Searching for the best lower bound from a fixed number of operators: 4 electrons in 3 orbitals of silicon tetrafluoride with its F1–Si, Si–F3, Si–F4 and Si–F5 bonds stretched to 2.55 Å

Silicon tetrafluoride (F₄Si, SMILES F[Si](F)(F)F, with its heavy atoms numbered from the left), with its F1–Si, Si–F3, Si–F4 and Si–F5 bonds stretched from 1.57 to 2.55 Å. We keep 4 electrons in 3 localized RHF/6-31G orbitals, and freeze the other 46. Filled in the mean field: 1 = σ(Si–F4), 2 = p(F4). Empty: 3 = p(F1) + s(Si) − p(F3) + p(F4) − p(F5).

Let a_p and b_p remove an up and a down electron from orbital p, and E_pq = a_p†a_q + b_p†b_q. Then H = Σ h_pq E_pq + ½ Σ (pq|rs) (E_pq E_rs − δ_qr E_ps) is defined by these rounded integrals, with h_pq = h_qp and (pq|rs) = (qp|rs) = (rs|pq). Any others are set to zero. That can drop small repulsion integrals, apart from their mean field, which we add to h. With that and the rounding, this H is only a model of the active space. Energies are in millihartree.
h11 = −2296, h22 = −2712, h33 = −1286, h13 = 560
(11|11) = 538, (11|22) = 594, (11|33) = 287, (22|22) = 905, (22|33) = 285, (33|33) = 302
(12|12) = 29, (13|13) = 103, (23|23) = 9
(11|13) = −140, (22|13) = −218, (33|13) = −9
(12|23) = −16

E₀ is the lowest energy of this finite-basis H for 4 electrons with total spin 0. ⟨H⟩ is linear in the moments γ_pq = ⟨E_pq⟩ and Γ(pq|rs) = ⟨E_pq E_rs⟩ − δ_qr γ_ps, the spin-free one- and two-electron reduced density matrices (RDMs). As H is real, we can take the state to be real, with γ_pq = γ_qp and Γ(pq|rs) = Γ(rs|pq) = Γ(qp|sr). Minimizing ⟨H⟩ over all values of the moments that meet a chosen set of necessary conditions is a semidefinite program, and gives a lower bound (the variational 2-RDM method, or bootstrap).

Our operators are the excitations E_pq, the triplet excitations M_pq = √6 b_p†a_q, the singlet pairs S_pq = b_q a_p + b_p a_q, the triplet pairs T_pq = √6 a_q a_p, the hole pairs S† and T†, and c_p = √2 a_p and c†. The square roots only clear fractions. Averaging a state over all directions of its spin leaves γ and Γ unchanged, so we always do so, for trial states too. Then γ and Γ determine the averages of our operators' products. Normal ordering gives
⟨M_pq†M_rs⟩ = 3δ_pr γ_qs − Γ(qp|rs) − 2Γ(qs|rp)
⟨S_pq†S_rs⟩ = Γ(pr|qs) + Γ(ps|qr)
For holes, add 2δ_pq w_rs + 2δ_rs w_pq − δ_ps w_rq − δ_rq w_ps to each Γ(pq|rs), where w = δ − γ.

The N-representability conditions that we impose are:
- Sum rules, two for the number of electrons and one for the total spin: R = Σ γ_pp − 4, R_pq = Σ_r Γ(pq|rr) − 3γ_pq and V_pq = Σ_r Γ(pr|rq) are zero.
- Box bounds: 0 ≤ γ_pp ≤ 2, 0 ≤ Γ(pp|qq) ≤ 4, and any other γ is within ±1 and Γ within ±2.
- ⟨A†A⟩ ≥ 0 for each single operator A above.
- The square O†O has ⟨O†O⟩ ≥ 0 for every real combination O of the operators in a chosen basis, so that their moment matrix ⟨A†B⟩ is positive semidefinite. It has a block for each type of operator, and the constant 1 counts as type E. Complete blocks give the P (S, T), Q (S†, T†) and G (E, M) conditions. With only two holes, Q alone would already be exact.

This H is small enough to diagonalize, so we do that first. To make a trial state, we take the main kets of the exact lowest state, and optimize and round their amplitudes. This trial state, which we don't normalize, gives an upper bound. In its kets, pq creates the singlet pair a_p†b_q† + a_q†b_p†, and pp creates a_p†b_p†.
ψ = 100|11 22⟩ − 21|22 33⟩ + 10|13 22⟩
Its energy is U ≈ −6276.665, and its correlation energy, counted from its first ket, is 22. The orbitals hold 1.90, 2.00 and 0.10 electrons. By the gap we mean U minus the lower bound, and by a gain or loss a rise or fall of the lower bound. We also solve with complete blocks beforehand, and use that bound and E₀ to judge our progress and decide when to stop.

We start with an empty basis. The bound is then −7501.

We may add 6 operators, and want the smallest gap. We first choose them greedily. At each step we look for single operators or small groups that would rule out the current minimizer, and shortlist them, mainly by cheap estimates that use ψ. We try each candidate by solving again, and keep the one that raises the bound most per operator. Those that we show or work through are picked afterwards: the winner, and a sample that favours large gains and violations. Choices are made before rounding, and ties or very near ties are broken arbitrarily. Gains, losses and computed bounds follow from the rounded gaps, so a very small gain or loss shows as zero. Moments, matrix entries, weights and other diagnostics are each rounded from unrounded values, so they can disagree in the last digits, or show as zero when small. Numbers are computed in floating point unless they are called proved. Proved bounds are rounded outwards, and the windows between them come from the printed numbers, as do percentages. By the minimizer we mean the optimal moments, taken near their analytic centre if they aren't unique.

The dual solution is a certificate: it writes ⟨H⟩ as the bound plus nonnegative terms, such as weighted squares. A term's slack is its value in ψ, so the slacks add up to the gap and show where the bound, or ψ, falls short. In a tight certificate, an operator's square can therefore have a large weight only if the operator nearly annihilates ψ. A certificate's split into squares isn't unique, so squares that we quote in different places can come from different splits. In tables, O combines the new operators, and perhaps some already in the basis, so that its square has a negative average at the minimizer.

Step 1. The gap is 1224. We try 22 candidates, and show 8.
The off-diagonal moments that lower the minimizer's energy most, relative to ψ, are Γ(13|22) = 2 (0.30 in ψ; coefficient −436 in ⟨H⟩, counting every term with this moment), γ13 = 0 (0.15 in ψ; coefficient 1120 in ⟨H⟩) and Γ(13|13) = −2 (−0.39 in ψ; coefficient 103 in ⟨H⟩).
add | O | ⟨O†O⟩ | in ψ | gain
E12, E21, E32 | E12 + E21 − 0.7 E32 | −8.6 | 1.2 | 338
M12, M23 | M12 + M23 | −12 | 0.3 | 64
M13, M22, M33 | M13 + 0.7 M22 − 0.7 M33 | −17 | 0.1 | 864
M13, M33 | M13 − M33 | −12 | 0.1 | 524
M21, M23 | M21 + M23 | −12 | 0 | 376
M22, M31 | M22 + 0.6 M31 | −5.0 | 2.0 | 276
S11, S13, S33 | S33 + 0.8 S13 + 0.4 S11 | −9.0 | 0.27 | 949
S13, S33 | S13 + S33 | −8.0 | 0.05 | 524
We keep S11, S13 and S33. To see why S33 and S11 go together, note that S33|22 33⟩ = S11|11 22⟩. These kets have amplitudes −21 and 100 in ψ, so they cancel in S33 + 0.21 S11. Its square averages to 0 in ψ, against 0.17 for S33 alone. The new certificate has S11 in the square of S13 + 0.82 S33 + 0.25 S11, with weight 126, and its cross terms with S11 supply all of the coefficient 103 of Γ(13|13) in ⟨H⟩.

Step 2. The gap is 274.8. We try 22 candidates, and show 6.
Terms with most slack, taking at most one from each block: 63(2 − Γ(13|22)) has 107; 32(2 − Γ(12|32)) has 64; 29(2 + Γ(12|12)) has 58.
The minimizer has Γ(13|22) = 2 (0.30 in ψ; coefficient −436 in ⟨H⟩) and Γ(12|23) = 0.43 (−0.15 in ψ; coefficient −32 in ⟨H⟩). For A = S12† and B = S23†,
⟨A†A⟩ = 2 − γ11 − γ22 + Γ(11|22) + Γ(12|21) = 0.00
⟨A†B⟩ = −γ13 + Γ(12|23) + Γ(13|22) = 1.91, ⟨B†B⟩ = 2 − γ22 − γ33 + Γ(22|33) + Γ(23|32) = 0.40
So O = A − 0.9B has ⟨O†O⟩ = −3.1, against 0 in ψ.
Adding S12† and S23† would constrain Γ(13|22), whose box-bound term has slack 107. They gain 106.4.
Other candidates:
add | O | ⟨O†O⟩ | in ψ | gain
E12, E21, E32 | E21 + 0.9 E12 − 0.5 E32 | −5.3 | 0.69 | 110.6
M12, M23 | M12 + M23 | −12 | 0.3 | 64.0
M13, M22 | M13 + 0.9 M22 | −4.7 | 0.25 | 87.5
M21, M23 | M23 + 0.9 M21 | −4.7 | 0 | 87.0
S22 | S33 + 0.7 S22 | −4.0 | 2.1 | 75.0
We keep S22, which takes a singlet pair from p(F4).

Step 3. The gap is 199.8. We try 22 candidates, and show 12.
(a) The minimizer has Γ(12|32) = 0.46 (0.00 in ψ; coefficient −32 in ⟨H⟩), γ11 = 1.901, γ22 = 1.98, Γ(11|22) = 3.76, Γ(12|21) = −1.88, Γ(22|33) = 0.22 and Γ(23|32) = −0.08. For O = M21 + 0.2 M32,
⟨O†O⟩ = [3γ11 − 2Γ(11|22) − Γ(12|21)] + 0.04[3γ22 − 2Γ(22|33) − Γ(23|32)] − 1.2Γ(12|32) = 0.06 + 0.22 − 0.55 = −0.27, against 0.23 in ψ.
Adding M21 and M32 gains 0.1.
(b) The minimizer has Γ(12|12) = −1.88 (0.00 in ψ; coefficient 29 in ⟨H⟩). For A = S11† and B = S22†,
⟨A†A⟩ = 4 − 4γ11 + 2Γ(11|11) = 0
⟨A†B⟩ = 2Γ(12|12) = −3.76, ⟨B†B⟩ = 4 − 4γ22 + 2Γ(22|22) = 0
So O = A + B has ⟨O†O⟩ = −7.5, against 0.17 in ψ.
Adding S11† and S22† gains 60.0.
(c) The minimizer has Γ(13|22) = 2 (0.30 in ψ; coefficient −436 in ⟨H⟩) and Γ(12|23) = 0.44 (−0.15 in ψ; coefficient −32 in ⟨H⟩). For A = S12† and B = S23†,
⟨A†A⟩ = 2 − γ11 − γ22 + Γ(11|22) + Γ(12|21) = 0
⟨A†B⟩ = −γ13 + Γ(12|23) + Γ(13|22) = 1.93, ⟨B†B⟩ = 2 − γ22 − γ33 + Γ(22|33) + Γ(23|32) = 0.04
So O = A − B has ⟨O†O⟩ = −3.8, against 0 in ψ.
Adding S12† and S23† would constrain Γ(13|22), whose box-bound term has slack 107. They gain 146.3.
Gains from other candidates: E12 and E21 → 56.0; E13 and E22 → 35.0; M12 and M21 → 58.0; M21 and M23 → 127.2; M22 and M31 → 48.1; S12 and S23 → 98.6; S11† and S13† → 119.6; S13† and S22† → 23.7; T12 and T23 → 0.3.
We keep S12† and S23†. Since S12† puts an electron into the nearly full p(F4), it nearly annihilates ψ, and its square averages to about 0 there. The new certificate has S12† in the square of S23† − 0.93 S12†, with weight 50, and its cross terms with S12† supply −94 of the coefficient −436 of Γ(13|22) in ⟨H⟩.

With 6 operators added, the bound is −6330.2 and the gap is 53.5.

Later choices can make earlier ones redundant, so we next try swaps. We take out each of the added operators in turn, try up to 20 likely others in its place, and list the best of them. For up to seven rounds we make the best swap, unless it gains very little. After the first round, a table may show only the best swap and a random sample of the others.

Swap 1. The gap is 53.5.
Slack in each block or other part of the certificate, leaving out any that rounds to zero: single operators 7, S 47.
Terms with most slack: the square of S13 − 0.89 S11 − 0.68 S22 − 0.27 S33 with weight 12 has 46.
take out | gap without it | put in | gap then
S11 | 251.4 | – | –
S13 | 638 | – | –
S22 | 168.4 | – | –
S33 | 662 | – | –
S12† | 199.8 | – | –
S23† | 199.8 | – | –
These swaps would gain very little, if anything, so we stop.

A greedy search favours the blocks that it has already opened. So for each block that lacks more than 3 operators at the start, we also try filling it first, and using the others only once it stops gaining. In both stages we undo any last steps that gain little per operator. These are the operators picked, with the gap after each:
Block E first: E13 and E33 → 852; E31 → 551; E11 and E22 → 169.7.
Block M first: M13, M22 and M33 → 360; M31 → 207.4; M12 and M23 → 144.2.
Block S first: S11, S13 and S33 → 274.8; S22 → 199.8; S12 and S23 → 101.2.
Block S† first: S12† and S23† → 848; S11† and S13† → 324; S33† → 140.0; S22† → 0.045.
We also try a beam search, with a tighter shortlist. It extends each basis by only its most promising candidates, and keeps the best four such bases of each size, counting those with equal gaps as one. It picks these, with the gap after each: M13 and M33 → 700; M21 and M23 → 324; M31 → 150.5; M12 → 36.3.

We can also work downwards, by completing blocks and then repeatedly dropping the new operators that the certificate needs least, until few enough are left:
blocks completed | new operators | gap with them all | left after pruning | gap
E | 10 | 34.7 | 1, E13, E21, E31, E32, E33 | 485
M | 9 | 3.02 | M12, M13, M21, M23, M31, M33 | 36.3
all | 43 | 0.045 | S11†, S12†, S13†, S22†, S23†, S33† | 0.045

The best choice that we kept is S11†, S12†, S13†, S22†, S23† and S33†, with a gap of 0.045 against the greedy 53.5. It has 2 operators in common with the greedy choice.

Completing every block, which gives all of P, Q and G, would leave a gap of 0.045. Adding the T1 and T2 conditions as well, ⟨O†O + OO†⟩ ≥ 0 for every cubic O, would leave 0.045.

For a proof in whole numbers, we take the conditions that we chose, and leave out operators or split blocks wherever that loses little. We then search for whole numbers near their sum-of-squares certificate for 100⟨H⟩, by lattice reduction and simulated annealing, having found nothing good enough for 10⟨H⟩, 20⟨H⟩ or 40⟨H⟩. Each Gram matrix Z below is given by its lower triangle. It is positive semidefinite, since in Gaussian elimination every pivot is positive, and so Σ Z_AB ⟨A†B⟩ ≥ 0.

S22†: 22074
S11†: 725 15243
S13†: −800 −6550 14286
S33†: 225 2575 0 543
Pivots: 22074, 15219, 11461, 0.26

S12†: 32392
S23†: −11250 7142
Pivots: 32392, 3235

Sum rules: −91854 R + 10032 R11 − 21100 R13 + 16976 R22 + 4382 R33 − 13618 V11 + 19300 V13 − 15874 V22 + 9632 V33
Subtract the averages of all these from 100⟨H⟩. For example, these coefficients of 100⟨H⟩ split as follows:
γ13: 112000 = 48700 (S†) + 63300 (sum rules)
Γ(11|13): −28000 = −26200 (S†) − 1800 (sum rules)
Γ(12|12): 2900 = 2900 (S†)
Γ(12|21): 2900 = 32392 (S†) − 29492 (sum rules)
Γ(12|23): −3200 = −22500 (S†) + 19300 (sum rules)
Γ(13|13): 10300 = 10300 (S†)
Γ(13|22): −43600 = −22500 (S†) − 21100 (sum rules)
Γ(13|31): 10300 = 14286 (S†) − 3986 (sum rules)
Γ(13|33): −1800 = −1800 (sum rules)
Γ(23|32): 900 = 7142 (S†) − 6242 (sum rules)
The remainder is −626496 − 588γ22, which by the box bounds is at least −627672.
So E₀ ≥ −627672/100. The computed bound was −6276.710, so this shorter proof gives up 0.010.

With the trial state, we have proved −6276.720 ≤ E₀ ≤ −6276.664, a window of 0.056, or 0.25% of ψ's correlation energy. Our earlier diagonalization gave E₀ ≈ −6276.710, so the lower bound is off by 0.010 and the upper by 0.046.